Anisotropic chiral two-photon Rabi model with a cross-Kerr term: bounds on ⟨a†a⟩

A doublet (σz = ±1, σ₊ = σ₋† = |↑⟩⟨↓|) couples to untruncated oscillators a and b. In units of a's quantum,
H = a†a + b†b + 1.5σz + 0.1a†a b†b + 0.3(a²σ₊ + a†²σ₋) + 0.2(b†²σ₊ + b²σ₋).
Enclose ⟨a†a⟩ in the lowest of the states that H connects to |0,1,↓⟩ (no quanta in a, one in b).

Bounds are rounded outwards (lower ones down, upper ones up), and pivots are rounded down. Widths come from the printed numbers.

a²σ₊ annihilates |0,1,↓⟩, and b†²σ₊ and a†²σ₋ alternately generate |0,1,↓⟩, |0,3,↑⟩, |2,3,↓⟩, |2,5,↑⟩, |4,5,↓⟩, …. In this chain d(n) = ⟨n|H|n⟩ and β(n) = ⟨n−1|H|n⟩², counting sites from 0.
|2j,2j+1,↓⟩: d(2j) = 2j + (2j+1) − 1.5 + 0.1(2j)(2j+1) = 0.4j² + 4.2j − 0.5, β(2j) = 0.09(2j)(2j−1).
|2j,2j+3,↑⟩: d(2j+1) = 2j + (2j+3) + 1.5 + 0.1(2j)(2j+3) = 0.4j² + 4.6j + 4.5, β(2j+1) = 0.04(2j+3)(2j+2).
Thus d = −0.5, 4.5, 4.1, 9.5, 9.5, 15.3, 15.7, 21.9, … and β = 0, 0.24, 0.18, 0.8, 1.08, 1.68, 2.7, 2.88, ….

The lowest state is a trial state for H + εa†a, whose lowest level therefore obeys E(ε) ≤ E(0) + ε⟨a†a⟩. So E(0) is needed from above, and E(±ε) from below. The state ψ = (100, −10, 1) has Σψ² = 10101 and Σdψ² = −5000 + 450 + 4.1 = −4545.9, and the links subtract 2(1000√0.24 + 10√0.18) ≥ 988.2, so ⟨H⟩ ≤ (−4545.9 − 988.2)/10101 ≤ −0.5478. Its own value of a†a, (2)/10101 ≈ 1.98e-4, is no bound.

For ε = 0.05, d(2j) = 0.4j² + 4.3j − 0.5 and d(2j+1) = 0.4j² + 4.7j + 4.5. For any weight q > 0, a link can lower the energy by at most qψ(n)² + (β/q)ψ(n−1)², by a completed square. So H ≥ diag R, with R(n) = d(n) − q(n) − β(n+1)/q(n+1) and q(0) = 0. The weights q(2j) = 1.6(2j) and q(2j+1) = 1.6(2j+3) give
R(2j) = 0.4j² + 4.3j − 0.5 − 1.6(2j) − 0.025(2j+2) = 0.4j² + 1.05j − 0.55,
R(2j+1) = 0.4j² + 4.7j + 4.5 − 1.6(2j+3) − 0.05625(2j+1) = 0.4j² + 1.3875j − 0.35625.
Beyond site 3, R(n) ≥ R(4) = 3.15 ≥ x = −0.5481, so there the pivots of H − x, eliminated inwards by p(n) = d(n) − x − β(n+1)/p(n+1), are at least q(n). From q(4) = 6.4, rounding down:
p(3): 10.1481 − 1.08/6.4 → 9.9793
p(2): 4.7481 − 0.8/9.9793 → 4.6679
p(1): 5.0481 − 0.18/4.6679 → 5.0095
p(0): 0.0481 − 0.24/5.0095 → 0.0001
All are positive, so E(0.05) ≥ −0.5481.

For ε = −0.05, d(2j) = 0.4j² + 4.1j − 0.5 and d(2j+1) = 0.4j² + 4.5j + 4.5. The same q gives R(2j) = 0.4j² + 0.85j − 0.55 and R(2j+1) = 0.4j² + 1.1875j − 0.35625. Beyond site 3, R(n) ≥ R(4) = 2.75 ≥ x = −0.5481, and from q(4) = 6.4:
p(3): 9.9481 − 1.08/6.4 → 9.7793
p(2): 4.5481 − 0.8/9.7793 → 4.4662
p(1): 5.0481 − 0.18/4.4662 → 5.0077
p(0): 0.0481 − 0.24/5.0077 → 0.0001
So E(−0.05) ≥ −0.5481.

Hence ⟨a†a⟩ ≥ (−0.5481 + 0.5478)/0.05 = −0.006 (which is trivial) and ⟨a†a⟩ ≤ (−0.5478 + 0.5481)/0.05 = 0.006. With more digits in the energies, and ⟨a†a⟩ ≈ 1.65e-4 as the scale:
last site kept | ε | lower | upper | width/⟨a†a⟩
1 | ±0.1 | −0.006 | 0.006 | 73
1 | ±0.01 | −0.06 | 0.06 | 727
1 | ±0.001 | −0.54 | 0.54 | 6545
3 | ±0.1 | 0.000156 | 0.000174 | 0.11
3 | ±0.01 | 0.000153 | 0.000177 | 0.15
3 | ±0.001 | 0.00005 | 0.00028 | 1.4
5 | ±0.1 | 0.000157 | 0.000173 | 0.097
5 | ±0.01 | 0.0001641 | 0.0001657 | 0.0097
5 | ±0.001 | 0.00016470 | 0.00016510 | 0.0024

The curvature −E″(0) ≈ 1.5e-4 adds about 1.5e-4|ε| to the width at small ε, while errors in the energies are divided by |ε|. From the row with last site 5 and ε = ±0.001, 0.00016470 ≤ ⟨a†a⟩ ≤ 0.00016510.